A stack of four layers of electrons

Fermions with the Coulomb interaction fill parallel planes, each with density 1/(πr_s²) and a neutralizing background in that plane, with no tunnelling. In Hartree units, we bound the ground-state energy per particle, ε, for d = 5, 10 and 20.

Layer | Height z | Charge | r_s | Flavours | Principal masses
1 | 0 | −1 | 6 | 4 | 1, 9
2 | d | −1 | 8 | 4 | 1, 9
3 | 2d | −1 | 8 | 2 | 1
4 | 3d | −1 | 20 | 1 | 0.5, 1

Bounds on ε are rounded outwards (lower ones down, upper ones up). Gaps and the trial's gain come from the printed numbers.

A layer with ν flavours has kinetic energy at least t = 1/(ν m r_s²), and its Fermi sea has the exchange energy −8/(3π√ν r_s), with m the masses' geometric mean and exchange reduced by the ellipse. From above, each layer is independently a sea, a polarized sea or a crystal (a polarized determinant of Gaussians on a triangular lattice). Let x be its share of the particles.

Layer | Share x | t | Exchange | Best state | Kinetic | Potential
1 | 400/886 | 0.00231 | −0.0657 | crystal | 0.0267 | −0.1624
2 | 225/886 | 0.00130 | −0.0493 | crystal | 0.0174 | −0.1243
3 | 225/886 | 0.00781 | −0.0750 | crystal | 0.0224 | −0.1179
4 | 36/886 | 0.00354 | −0.0421 | crystal | 0.00649 | −0.0487
So Σxt = 0.0035 and ε ≤ −0.114.

From below (Onsager, Lieb–Narnhofer), smear each charge of layer i, and its background, over a ball of radius Rᵢ, and let zᵢⱼ be the layers' distances. By Newton's theorem that can only lower repulsion. The smeared energy is positive, once the self-energies 3x/(5R) are added. A sheet's potential is −2πn|z|, so unsmearing the backgrounds costs xᵢ⟨|zᵢⱼ + h − h′| − zᵢⱼ⟩/r_s,j² for each ordered pair of layers, h and h′ being heights in their balls. Within a layer that's 18xR/(35r_s²). For hollow shells 3/5 and 18/35 become 1/2 and 2/3.

d = 5 | 1 | 2 | 3 | 4
R | 5.8 | 5.9 | 6.8 | 8.9
R/r_s | 0.97 | 0.74 | 0.85 | 0.45
self-energy | 0.0467 | 0.0258 | 0.0224 | 0.0027
own background | 0.0374 | 0.0120 | 0.0139 | 0.0005
The overlap 1–2 (5.8 + 5.9 > 5) costs 0.0040, 2–3 (5.9 + 6.8 > 5) costs 0.0031 and 3–4 (6.8 + 8.9 > 5) costs 0.0011. The remaining overlaps 1–3 and 2–4 together cost less than 0.0001. So ε ≥ 0.0035 − 0.0976 − 0.0638 − 0.0083, which certifies −0.167.

d = 10 | 1 | 2 | 3 | 4
R | 6.4 | 7.8 | 8 | 12.2
R/r_s | 1.1 | 0.98 | 1.0 | 0.61
self-energy | 0.0423 | 0.0195 | 0.0190 | 0.0020
own background | 0.0413 | 0.0159 | 0.0163 | 0.0006
The overlap 2–3 (7.8 + 8 > 10) costs 0.0004, 3–4 (8 + 12.2 > 10) costs 0.0004 and 1–2 (6.4 + 7.8 > 10) costs 0.0002. So ε ≥ 0.0035 − 0.0828 − 0.0741 − 0.0010, which certifies −0.155.

d = 20 | 1 | 2 | 3 | 4
R | 6.5 | 8.6 | 8.6 | 18.7
R/r_s | 1.1 | 1.1 | 1.1 | 0.94
self-energy | 0.0417 | 0.0177 | 0.0177 | 0.0013
own background | 0.0419 | 0.0175 | 0.0175 | 0.0010
The overlap 3–4 costs less than 0.0001. So ε ≥ 0.0035 − 0.0784 − 0.0779 − 0.0001, which certifies −0.153.

ε ≥ | d = 5 | d = 10 | d = 20
equal shells | −0.175 (R = 4.9) | −0.163 (R = 5.9) | −0.163 (R = 6)
unequal shells | −0.174 | −0.161 | −0.160
unequal balls | −0.167 | −0.155 | −0.153
best gap/0.118, the trial's gain over Σxt | 45% | 35% | 33%